Free energy of a spin-1 Heisenberg cluster of seven sites

Quantum spins a, b, c, d, e, f, g of size 1 have H = ΣJ S·S′ = a·c + a·d + b·c + b·d + c·e + d·e − (a·f + c·d + e·f + f·g). With ħ and Boltzmann's constant 1, bound F = −T ln Z at T = 1.

Bounds are rounded outwards (lower ones down, upper ones up), and the gaps between them come from the printed numbers.

There are 3⁷ = 2187 states. With X = S(S + 1) = 2, the means mₙ of Hⁿ over them are m₁ = 0, m₂ = ΣJ²XX′/3 = (6×2² + 4×2²)/3 = 40/3 and, with three triangles, acd, bcd and cde, m₃ = (2/3)ΣΠ(JX) − ΣJ³XX′/6 = (2/3)(−3×8) − 8/6 = −52/3. Exact integer traces give the next ones as 544, −5740/3, 967720/27, −1875916/9.

Adding angular momenta, c·(a + b + e) ≥ −4, d·(a + b + e) ≥ −4, −f·(a + e + g) ≥ −3 and −c·d ≥ −1, so H ≥ −12. Likewise c·(a + b + e) ≤ 3, d·(a + b + e) ≤ 3, −f·(a + e + g) ≤ 4 and −c·d ≤ 2, so H ≤ 12.

Z/2187 is the mean over the spectrum of φ(x) = exp(−x), whose derivatives alternate in sign. A Gauss, Radau or Lobatto rule replaces the spectrum by a few weighted nodes with the same first K moments. It fixes none, one or both of those two ends as nodes, and the others are the roots of an orthogonal polynomial. By Hermite's remainder it overestimates Z if it has a node at −12, and otherwise underestimates it.
K = 2: Radau gives (5/59) φ(−12) + (54/59) φ(10/9) ≈ 13793 + 0.3, so F ≥ −17.223.
   Radau gives (54/59) φ(−10/9) + (5/59) φ(12) ≈ 2.780 + 5×10⁻⁷, so F ≤ −8.712.
K = 3: Lobatto gives 0.051257 φ(−12) + 0.9075 φ(13/98) + 0.04122 φ(12) ≈ 8342 + 1 + 3×10⁻⁷, so F ≥ −16.720.
   Gauss, from the roots of 30x² + 39x − 400, gives 0.4124 φ(−4.359) + 0.5876 φ(3.059) ≈ 32.24 + 0.03, so F ≤ −11.164.
K = 4: Radau, from the roots of 863x² − 1198x − 8929, gives 0.019871 φ(−12) + 0.5572 φ(−2.597) + 0.4229 φ(3.985) ≈ 3234.1 + 7.5 + 0.008, so F ≥ −15.775.
   Radau, from the roots of 1097x² + 3746x − 12049, gives 0.28909 φ(−5.4355) + 0.6974 φ(2.021) + 0.01350 φ(12) ≈ 66.32 + 0.09 + 8×10⁻⁸, so F ≤ −11.886.
K = 5: Lobatto, from the roots of 100967x² + 56242x − 1070705, gives 0.0140254 φ(−12) + 0.4346 φ(−3.547) + 0.5446 φ(2.990) + 0.006794 φ(12) ≈ 2282.70 + 15.08 + 0.03 + 4×10⁻⁸, so F ≥ −15.430.
   Gauss, from the roots of 7733x³ + 21938x² − 286987x − 158468, gives 0.12149 φ(−7.4495) + 0.6366 φ(−0.5345) + 0.2419 φ(5.147) ≈ 208.84 + 1.09 + 0.001, so F ≤ −13.037.
K = 6: Radau, from the roots of x³ − 1.1223x² − 31.616x + 20.472, gives 0.0079381 φ(−12) + 0.22364 φ(−5.415) + 0.61362 φ(0.6413) + 0.15480 φ(5.896) ≈ 1292 + 50 + 0.3 + 0.0004, so F ≥ −14.893.
   Radau, from the roots of x³ + 5.5320x² − 27.909x − 50.093, gives 0.083400 φ(−8.1923) + 0.55789 φ(−1.478) + 0.35575 φ(4.138) + 0.0029597 φ(12) ≈ 301.3 + 2.4 + 0.006 + 2×10⁻⁸, so F ≤ −13.406.

Twenty traces took 4 s. Gaps are relative to −T ln 2187 − F, which is 6.57 at the last row's midpoint, and some odd K are skipped.
K | F ≥ | F ≤ | gap
6 | −14.893 | −13.406 | 23%
7 | −14.699 | −13.880 | 12%
8 | −14.453 | −14.022 | 6.6%
9 | −14.379 | −14.174 | 3.1%
10 | −14.304 | −14.213 | 1.4%
12 | −14.271 | −14.256 | 0.23%
14 | −14.2649 | −14.2632 | 0.026%
16 | −14.26417 | −14.26403 | 0.0021%
18 | −14.2640992 | −14.2640898 | 0.00014%
19 | −14.2640963 | −14.2640936 | 4.1×10⁻⁵%
For the lower bound at K = 6, the bond-by-bond floor −16 gives −16.896, and the floor −11.70 from a certified diagonalization gives −14.768.

The susceptibility has χT = tr M²e^(−H/T)/Z, with M = ΣSᶻ. The same rules bound that trace, on the spectrum weighted by M², and it is divided by the opposite bound on Z. The mean of M² over all states is ΣX/3 = 14/3, that of M²H is (2/9)ΣJXX′ = 16/9, and higher powers of H give 1624/27, 136/27, 195592/81, −785128/243. With K = 12:
T | F ≥ | F ≤ | χT ≥ | χT ≤
4 | −32.597 | −32.596 | 4.154 | 4.155
2 | −19.161 | −19.160 | 3.725 | 3.726
1 | −14.28 | −14.25 | 3.57 | 3.69
1/2 | −12.83 | −12.62 | 2.53 | 5.69
1/4 | −12.40 | −11.90 | 0.56 | 26.82